Branching on symmetry in a 2-RDM bound: 8 electrons in 6 orbitals of thioketene

Thioketene (C₂H₂S, SMILES C=C=S, with its heavy atoms numbered from the left). It lies in the yz plane. Bond lengths in Å: C1–C2 1.29; C2–S 1.56. We keep 8 electrons in 6 delocalized RHF/6-31G orbitals, named by their main parts, and freeze the other 22. Filled in the mean field: 1 = s(S), 2 = πx(C1–C2) + px(S), 3 = πy(C2–S), 4 = πx(C1–C2) − px(S). Empty: 5 = πy*(C2–S), 6 = πx*(C1–C2).

H = Σ h_pq E_pq + ½ Σ (pq|rs)(E_pq E_rs − δ_qr E_ps), where E_pq = a_p†a_q + b_p†b_q, and a and b annihilate up and down electrons. Our bounds are for this finite model, defined by these rounded integrals, with h_pq = h_qp, (pq|rs) = (qp|rs) = (rs|pq) and all others zero. All energies are in millihartree.
h11 = −3225, h22 = −2699, h33 = −2859, h44 = −2482, h55 = −2537, h66 = −2148, h24 = 291, h26 = 183, h35 = 97, h46 = 304
(11|11) = 561, (11|22) = 302, (11|33) = 394, (11|44) = 344, (11|55) = 329, (11|66) = 241, (22|22) = 386, (22|33) = 338, (22|44) = 333, (22|55) = 387, (22|66) = 399, (33|33) = 409, (33|44) = 316, (33|55) = 396, (33|66) = 310, (44|44) = 340, (44|55) = 321, (44|66) = 336, (55|55) = 482, (55|66) = 403, (66|66) = 475
(12|12) = 28, (13|13) = 58, (14|14) = 56, (15|15) = 38, (16|16) = 13, (23|23) = 12, (24|24) = 105, (25|25) = 12, (26|26) = 92, (34|34) = 11, (35|35) = 111, (36|36) = 6, (45|45) = 7, (46|46) = 83, (56|56) = 15
(11|24) = −121, (11|26) = 11, (11|35) = −104, (11|46) = −91, (22|24) = 20, (22|26) = −57, (22|35) = 48, (22|46) = −18, (33|24) = −50, (33|26) = −42, (33|35) = −16, (33|46) = −59, (44|24) = −13, (44|26) = 10, (44|35) = −8, (44|46) = −6, (55|24) = 15, (55|26) = −83, (55|35) = 77, (55|46) = −39, (66|24) = 85, (66|26) = −50, (66|35) = 88, (66|46) = 36
(12|14) = −39, (12|16) = 18, (13|15) = −45, (14|16) = −26, (23|25) = 3, (23|34) = −7, (23|36) = −2, (23|45) = 8, (23|56) = −10, (24|26) = −9, (24|35) = 70, (24|46) = 70, (25|34) = 7, (25|36) = −8, (25|45) = 1, (25|56) = −8, (26|35) = −52, (26|46) = 47, (34|36) = −5, (34|45) = −6, (34|56) = 2, (35|46) = 23, (36|45) = 1, (36|56) = 6, (45|56) = −6

We want a narrow window on the energy E of the lowest singlet. Does symmetry help more than further positivity conditions? The variational 2-RDM (two-electron reduced density matrix) lower bound, or bootstrap, is a semidefinite program. Its unknowns are the one- and two-body moments (expectation values), and it minimizes ⟨H⟩ under conditions that the true state meets. The moments that it finds, the minimizer, need not be those of any state. They can be taken real, and averaged over spin rotations and the changes of orbitals' signs that leave H unchanged. We start with the sum rules ⟨N⟩ = 8, ⟨E_pq N⟩ = 8⟨E_pq⟩ and ⟨S²⟩ = 0, and with ⟨O†O⟩ ≥ 0 for every O that removes two electrons (the P condition), adds two (Q) or moves one (G). Our plan from the start is to branch on a symmetry. In the first step we compare that with some cheap conditions, and then we set a target for the gap. At each later step we try further conditions, going on to larger ones, up to a limit, if none gains much. We shortlist them by their results, and from that list keep the cheapest that meets the target, or else the cheapest that gains at least nine tenths as much as the best.

For orbital 1, say, α1 = a1†a1, β1 = b1†b1, α1′ = 1 − α1, n1 = E11, m1 = 2 − n1, S1 is its spin, and z1, s1 and d1 project on zero, single and double occupation. A configuration lists the number of electrons in each orbital. The upper bound comes from a trial state, here the lowest singlet eigenvector, at −13320.251. Its main configurations, with their weights rounded down, are 222200 93.0%, 220220 2.0%, 222002 1.4%, 212102 1.1%, 202202 0.79%, 211211 0.71%. Numbers are computed in floating point unless they are called proved. Proved bounds are rounded outwards. Unproved energies and gains can be off by 1 in their last digit, as we round them so that they add up. Working uses the printed numbers, an expectation value given without working uses the unrounded moments, and a 0 may be a small number rounded.

Step 1. P, Q and G give −13321.464, which leaves a gap of 1.213. We show a few of the moments, rounded, in units of 10⁻⁴. We mostly pick ones that differ a lot from the trial state's, or that a test below depends on.
moment | meaning | trial state | minimizer
m2n6 | holes in orbital 2 times electrons in πx*(C1–C2) | 658 | 711
m4n6 | holes in orbital 4 times electrons in πx*(C1–C2) | 869 | 896
n5n6 | electrons in πy*(C2–S) times electrons in πx*(C1–C2) | 158 | 228
S2·S3 | spin correlation of orbital 2 and πy(C2–S) | −23 | −43
S2·S5 | spin correlation of orbital 2 and πy*(C2–S) | 15 | 32
E62² | a pair from orbital 2 to πx*(C1–C2) | −1778 | −1895
E52E63 | electrons from orbital 2 to πy*(C2–S) and from πy(C2–S) to πx*(C1–C2) | −322 | −30
Against the trial state, the minimizer changes the terms of H that move no electrons by +2.15. Among the others, it saves most on moving two electrons from orbital 2 and πy(C2–S) to πy*(C2–S) and πx*(C1–C2) (−1.23), then a pair from orbital 2 to πx*(C1–C2) (−1.08), then a pair from πy(C2–S) to πy*(C2–S) (−0.80).

To find the numbered tests, we scan thousands of simple inequalities at the minimizer, and pick a few that it breaks, favouring short ones with a large estimated gain. For contrast, we sometimes add one that it meets.

(1) An odd number of electrons in orbitals 2 and 4 leaves a net spin. With Y = m2 + m4 − 2 n6 + 1 and T = S2 + S4, Y + 2Tz is odd, so its square is at least 1, and averaging over rotations gives 3Y² + 4T² ≥ 3.
⟨Y²⟩ = ⟨1 + 3 m2 + 3 m4 + 2 z2 + 2 z4 + 8 d6 + 2 m2m4 − 4 m2n6 − 4 m4n6⟩ = 10000 + 3(389) + 3(464) + 2(101) + 2(161) + 8(362) + 2(143) − 4(711) − 4(896) = 9837
⟨T²⟩ = ⟨¾ s2 + ¾ s4 + 2 S2·S4⟩ = ¾(187) + ¾(141) + 2(−82) = 82
⟨3Y² + 4T² − 3⟩ = 3(9837) + 4(82) − 30000 = −161, which is impossible. The trial state gives 57.

Erdahl's T1 condition is ⟨O†O + OO†⟩ ≥ 0 for any sum O of products of three annihilators. The three-body terms cancel. T2 is like T1, but for products of a creator followed by two annihilators. Braces limit O to some orbitals. Three sets in braces give the orbitals for each of O's three factors. Doublet or quartet limits O to that spin. We can ask that a few orbitals have a positive reduced density matrix, with only the electron numbers and spins that the other orbitals can complete. Its higher moments are new unknowns, shared with any other condition on those orbitals.
A condition's cost is its number of Lagrange multipliers: one for an equation or inequality, and r(r + 1)/2 for each spin block with r rows, which makes 2034 for P, Q and G. Its least eigenvalue is that of its matrix at the current minimizer, in the moments' units, with a row for each distinct product of operators. Its gain is the rise in the bound when we add it and solve again. A density matrix has a row for each allowed state. Higher moments are chosen to make the least eigenvalue as large as possible, even where kept conditions share them.
To search for good orbitals for a type of condition, we estimate the gains of many choices, solve with up to three of the most promising, and list the best. Other candidates may just take the orbitals of a numbered test. In all we solve with 12 conditions, and list 6.
condition | cost | least eigenvalue | gain
(1) for every choice of orbitals | 60 | – | 0.046
density matrix of {2,4,6} | 91 | −1.5 | 0.223
density matrix of {2,3,5} | 91 | −1.8 | 0.298
T1 on {2,4,5,6} | 220 | −14 | 0.190
T2 on {2,3,6}†{2,5}{3,5} | 276 | −10 | 0.113
quartet T2 on {2,3,4,5}†{2,5,6}{4,5,6} | 300 | −22 | 0.327

Now consider symmetry. Every term of H changes the number of electrons in {1}, {3,5} or {1,3,5} by an even amount, so an eigenstate can be taken to have a definite parity there, which is that of the number of singly occupied orbitals.
{1} is even in the trial state, which requires −s1 = 0. The minimizer has ⟨−s1⟩ = 0, which passes this test.
{3,5} is even in the trial state, which requires −s3 + s5 = 0. The minimizer has ⟨−s3 + s5⟩ = −134 + 110 = −24, which shows that it mixes in the other parity.
{1,3,5} is even in the trial state, which requires four inequalities. The minimizer does worst on s1 − s3 + s5 ≥ 0, with ⟨s1 − s3 + s5⟩ = 0 − 134 + 110 = −24, which shows that it mixes in the other parity.

We can add the density matrix of such a set with both parities, or branch: solve once with only its even states and once with only its odd ones, and take the lower of the two bounds.
orbitals | both parities | even | odd | gain
{1} | −13321.464 | −13321.464 | −12764.592 | 0.000
{3,5} | −13321.457 | −13321.281 | −13162.842 | 0.183
{1,3,5} | −13321.423 | −13321.281 | −13162.794 | 0.183
As planned, we branch. Going by the table, we pick {3,5}, which gains less than the best of the conditions above, even though we put a low cap on their cost. The density matrix with both parities already gives 0.007 of that gain. Adding all of T1 instead would gain 0.647 at a cost of 2695. The odd branch is already above the trial state, so only the even one needs more work, and its gap is 1.030. We set a target of 0.2. From now on, a density matrix keeps only the states that can occur in that branch.

Step 2.
moment | meaning | trial state | minimizer
d5 | πy*(C2–S) doubly occupied | 223 | 244
z3 | πy(C2–S) empty | 217 | 232
m3n5 | holes in πy(C2–S) times electrons in πy*(C2–S) | 991 | 1043
S2·S5 | spin correlation of orbital 2 and πy*(C2–S) | 15 | 27
E62² | a pair from orbital 2 to πx*(C1–C2) | −1778 | −1897

The negative eigenvalues of the whole T1 matrix, over spin orbitals, add up to −235 in those units, with most weight on products of the orbitals 256 (13%), 355 (11%), 346 (11%) and 266 (8%). Those of T2 add up to −1442, led by 5†46 (5%), 3†26 (5%), 6†56 (5%) and 2†26 (4%).

(2) W = 5 S3·S5 − 3 S2·S5 vanishes unless πy*(C2–S) has an unpaired electron. If only orbital 3 has one too, W ≥ −15/4, and if only 2 has, W ≥ −¾. If both have, W is ½ in the quartet and −4 or 3 in the doublets. So W ≥ −4 s5.
⟨4 s5 + 5 S3·S5 − 3 S2·S5⟩ = 4(115) + 5(−85) − 3(27) = −46, which is impossible. The trial state gives 24. Mixing in 46/70 ≈ 66% of the trial state would repair it, so alone it can close at most that much of the gap.

(3) This tests the amplitude for moving two electrons from orbital 2 and πy*(C2–S) to πy(C2–S) and πx*(C1–C2) with the T2 operators u = b3†a3a5, v = b2†a3a6 and w = b3†a2a6, writing (u,v) for ⟨u†v + vu†⟩.
(u,u) = ⟨α3β3′α5 + α3′β3α5′⟩ = ⟨½ m3 − z3 + ⅔ S3·S5⟩ = ½(579) − 232 + ⅔(−85) ≈ 0.8
(v,v) = ⟨β2′α3α6 + β2α3′α6′⟩ = ⟨½ m3 − ¼ m2m3 + ¼ m2n6 − ¼ m3n6 + ⅓ S2·S3 + ⅓ S2·S6 + ⅓ S3·S6⟩ = ½(579) − ¼(119) + ¼(692) − ¼(174) + ⅓(−28) + ⅓(−52) + ⅓(18) ≈ 369
(w,w) = ⟨α2β3′α6 + α2′β3α6′⟩ = ⟨½ m2 − ¼ m2m3 − ¼ m2n6 + ¼ m3n6 + ⅓ S2·S3 + ⅓ S2·S6 + ⅓ S3·S6⟩ = ½(381) − ¼(119) − ¼(692) + ¼(174) + ⅓(−28) + ⅓(−52) + ⅓(18) ≈ 10.6
(u,v) = ⟨−a6†b3†b2a5⟩ = ⟨−⅓ E32E65 − ⅙ E62E35⟩ = −⅓(332) − ⅙(−343) = −53.5
(u,w) = ⟨a2†a6†a5a3⟩ = ⟨⅙ E23E65 − ⅙ E63E25⟩ = ⅙(16) − ⅙(14) ≈ 0.3
(v,w) = ⟨−a3†b3†b2a2⟩ = ⟨−½ E32²⟩ = −½(78) = −39
For O = 8u + v + w, (O,O) = 64(0.8) + 369 + 10.6 + 16(−53.5) + 16(0.3) + 2(−39) ≈ −498, which is impossible. The trial state gives 77.

(4) This tests the amplitude for moving an electron from orbital 2 to πx*(C1–C2) with the T1 operators u = b2a3a5, v = a3a5b6 and w = a2a3b5.
(u,u) = ⟨β2α3α5 + β2′α3′α5′⟩ = ⟨½ n5 + ¼ m2m3 − ¼ m2n5 − ¼ m3n5 − ⅓ S2·S3 − ⅓ S2·S5 + ⅓ S3·S5⟩ = ½(602) + ¼(119) − ¼(148) − ¼(1043) − ⅓(−28) − ⅓(27) + ⅓(−85) = 5
(v,v) = ⟨α3α5β6 + α3′α5′β6′⟩ = ⟨½ m3 − ¼ m3n5 − ¼ m3n6 + ¼ n5n6 + ⅓ S3·S5 − ⅓ S3·S6 − ⅓ S5·S6⟩ = ½(579) − ¼(1043) − ¼(174) + ¼(204) + ⅓(−85) − ⅓(18) − ⅓(−19) = 8.25
(w,w) = ⟨α2α3β5 + α2′α3′β5′⟩ = ⟨½ n5 + ¼ m2m3 − ¼ m2n5 − ¼ m3n5 + ⅓ S2·S3 − ⅓ S2·S5 − ⅓ S3·S5⟩ = ½(602) + ¼(119) − ¼(148) − ¼(1043) + ⅓(−28) − ⅓(27) − ⅓(−85) = 43
(u,v) = ⟨−b6†b2α3′ + b6†b2α5⟩ = ⟨−⅓ E62m3 + ⅓ E62n5 + ⅙ E63E32 + ⅙ E52E65⟩ = −⅓(122) + ⅓(131) + ⅙(33) + ⅙(−33) = 3
(u,w) = ⟨−a2†b5†b2a5⟩ = ⟨⅔ S2·S5⟩ = ⅔(27) = 18
(v,w) = ⟨−a5†b6†b5a2⟩ = ⟨−⅙ E62n5 − ⅓ E52E65⟩ = −⅙(131) − ⅓(−33) ≈ −10.8
For O = 3u − 2v − w, (O,O) = 9(5) + 4(8.25) + 43 − 12(3) − 6(18) + 4(−10.8) ≈ −66, which is impossible. The trial state gives 63.

(5) The spin of πy*(C2–S) can couple to πy(C2–S) only while that holds one electron, and S3·S5 is −¾ in a singlet and ¼ in a triplet. So S3·S5 ≥ −¾ s3.
⟨¾ s3 + S3·S5⟩ = ¾(114.6) + (−85.1) = 0.85, so it holds. The trial state gives 7.8.

T2′ extends T2 by letting each of its two squares add its own single annihilators, on any of the same orbitals, to O. A triangle inequality says that the probabilities of an occupation pattern on three spin orbitals and of its opposite have a nonnegative sum.
We solve with 20 conditions, and list 11.
condition | cost | least eigenvalue | gain
(3) alone | 1 | – | 0.151
(5) alone | 1 | – | 0.000
(2) alone | 1 | – | 0.087
quartet T2 on {2,4,6} | 45 | −6.1 | 0.085
T2′ on {2,4} | 81 | −0.50 | 0.002
density matrix of {2,3,5,6} | 161 | −4.5 | 0.670
T1 on {2,3,5,6} | 220 | −10 | 0.077
T1 on {2,4,5,6} | 220 | −11 | 0.108
T1 on {2,4}{2,6}{3,4,5,6} | 281 | −13 | 0.287
quartet T2 on {2,3,4,5}†{2,5,6}{4,5,6} | 300 | −19 | 0.285
all triangle inequalities | 440 | 0 | 0.000
We keep the density matrix of {2,3,5,6}, and the gap falls to 0.360.

Step 3. The unit is now 10⁻⁵.
moment | meaning | trial state | minimizer
n5 | electrons in πy*(C2–S) | 5709 | 5847
z1 | s(S) empty | 45 | 47
S1·S6 | spin correlation of s(S) and πx*(C1–C2) | 0 | −6
S2·S4 | spin correlation of orbital 2 and orbital 4 | −927 | −866
E64² | a pair from orbital 4 to πx*(C1–C2) | −23430 | −24113

The negative eigenvalues of T1 add up to −708, led by 355 (19%), 255 (11%), 466 (11%) and 346 (10%). Those of T2 add up to −3418, led by 5†46 (9%), 6†56 (7%), 5†26 (6%) and 4†25 (5%).

(6) The spin of s(S) can't pair fully with πy*(C2–S) and πx*(C1–C2) at once. They have spin j ≤ 1, and its product with a spin ½ is at least −(j + 1)/2. So S1·(S5 + S6) ≥ −s1.
⟨s1 + S1·S5 + S1·S6⟩ = 1 + (−2) + (−6) = −7, which is impossible. The trial state gives 0.

We solve with 15 conditions, and list 6.
condition | cost | least eigenvalue | gain
(6) for every choice of orbitals | 60 | – | 0.009
T2′ on {1,4} | 81 | −5.7 | 0.007
density matrix of {2,4,6} | 91 | −3.0 | 0.082
T1 on {2,4,5,6} | 220 | −34 | 0.038
quartet T2 on {2,3,4,6} | 300 | −17 | 0.023
T1 on {2,4,6}{2,4,6}{3,4,5,6} | 379 | −29 | 0.039
We keep the density matrix of {2,4,6}, and the gap falls to 0.278.

Step 4. The unit is now 10⁻⁴.
moment | meaning | trial state | minimizer
m4 | holes in orbital 4 | 449 | 457
n5 | electrons in πy*(C2–S) | 571 | 579
z1 | s(S) empty | 4 | 5
E53 | an electron from πy(C2–S) to πy*(C2–S) | 514 | 519
E64² | a pair from orbital 4 to πx*(C1–C2) | −2343 | −2400
Against the trial state, the minimizer changes the terms of H that move no electrons by +0.513. Among the others, it saves most on moving a pair from orbital 4 to πx*(C1–C2) (−0.475), then an electron from πy(C2–S) to πy*(C2–S) (−0.364), then a pair from πy(C2–S) to πy*(C2–S) (−0.288).

The negative eigenvalues of T1 add up to −40, led by 355 (24%), 255 (12%), 346 (11%) and 456 (7%). Those of T2 add up to −237, led by 5†46 (8%), 6†56 (7%), 4†25 (6%) and 5†26 (5%).

(7) An odd number of electrons in orbital 4 leaves a net spin. With Y = m4 − 1 and T = 2 S1 − S4, Y + 2Tz is odd, so 3Y² + 4T² ≥ 3.
⟨Y²⟩ = ⟨1 − m4 + 2 z4⟩ = 9850
⟨T²⟩ = ⟨3 s1 + ¾ s4 − 4 S1·S4⟩ = 112
⟨3Y² + 4T² − 3⟩ = 3(9850) + 4(112) − 30000 = −2, which is impossible. The trial state gives 0.

We solve with 16 conditions, and list 8.
condition | cost | least eigenvalue | gain
(7) alone | 1 | – | 0.002
(7) for every choice of orbitals | 30 | – | 0.002
T1 on {1,2,3} | 37 | 9485 | 0.000
T2′ on {1,4} | 81 | −0.20 | 0.002
quartet T2 on {2,4,5,6} | 300 | −0.87 | 0.003
density matrix of {2,4,5,6} | 360 | −0.37 | 0.134
T1 on {2,4,6}{2,4,6}{3,4,5,6} | 379 | −1.7 | 0.004
T1 on {3,5}{2,4,5}{2,4,5,6} | 396 | −6.9 | 0.013
The last addition has cut the gain of T1 on {2,4,6}{2,4,6}{3,4,5,6} from 0.039 to 0.004. We keep the density matrix of {2,4,5,6}, and the gap falls to 0.144.

That meets the target. Without branching, the same additions and the density matrix of {3,5} with both parities would leave 0.148. For comparison, the even branch would leave 0.477 with all of T1 at a cost of 2695, or 0.021 with all of T2′ at a cost of 30201.

For the conditions that we kept, the Lagrange multipliers write H as a constant plus terms with nonnegative expectation values (a sum-of-squares certificate, too long to print). Rounding them and the trial state, checking in exact arithmetic and rounding the result outwards proves that the odd branch is at least −13162.843, and that −13320.395 ≤ E ≤ −13320.250.
Evaluating the certificate in the trial state shows where the remaining gap is, rounded so as to add up: 0.009 in P, 0.045 in Q, 0.069 in G, 0.014 in the density matrix of {2,3,5,6}, 0.001 in the density matrix of {2,4,6} and 0.006 in the density matrix of {2,4,5,6}. The other condition has under 0.001.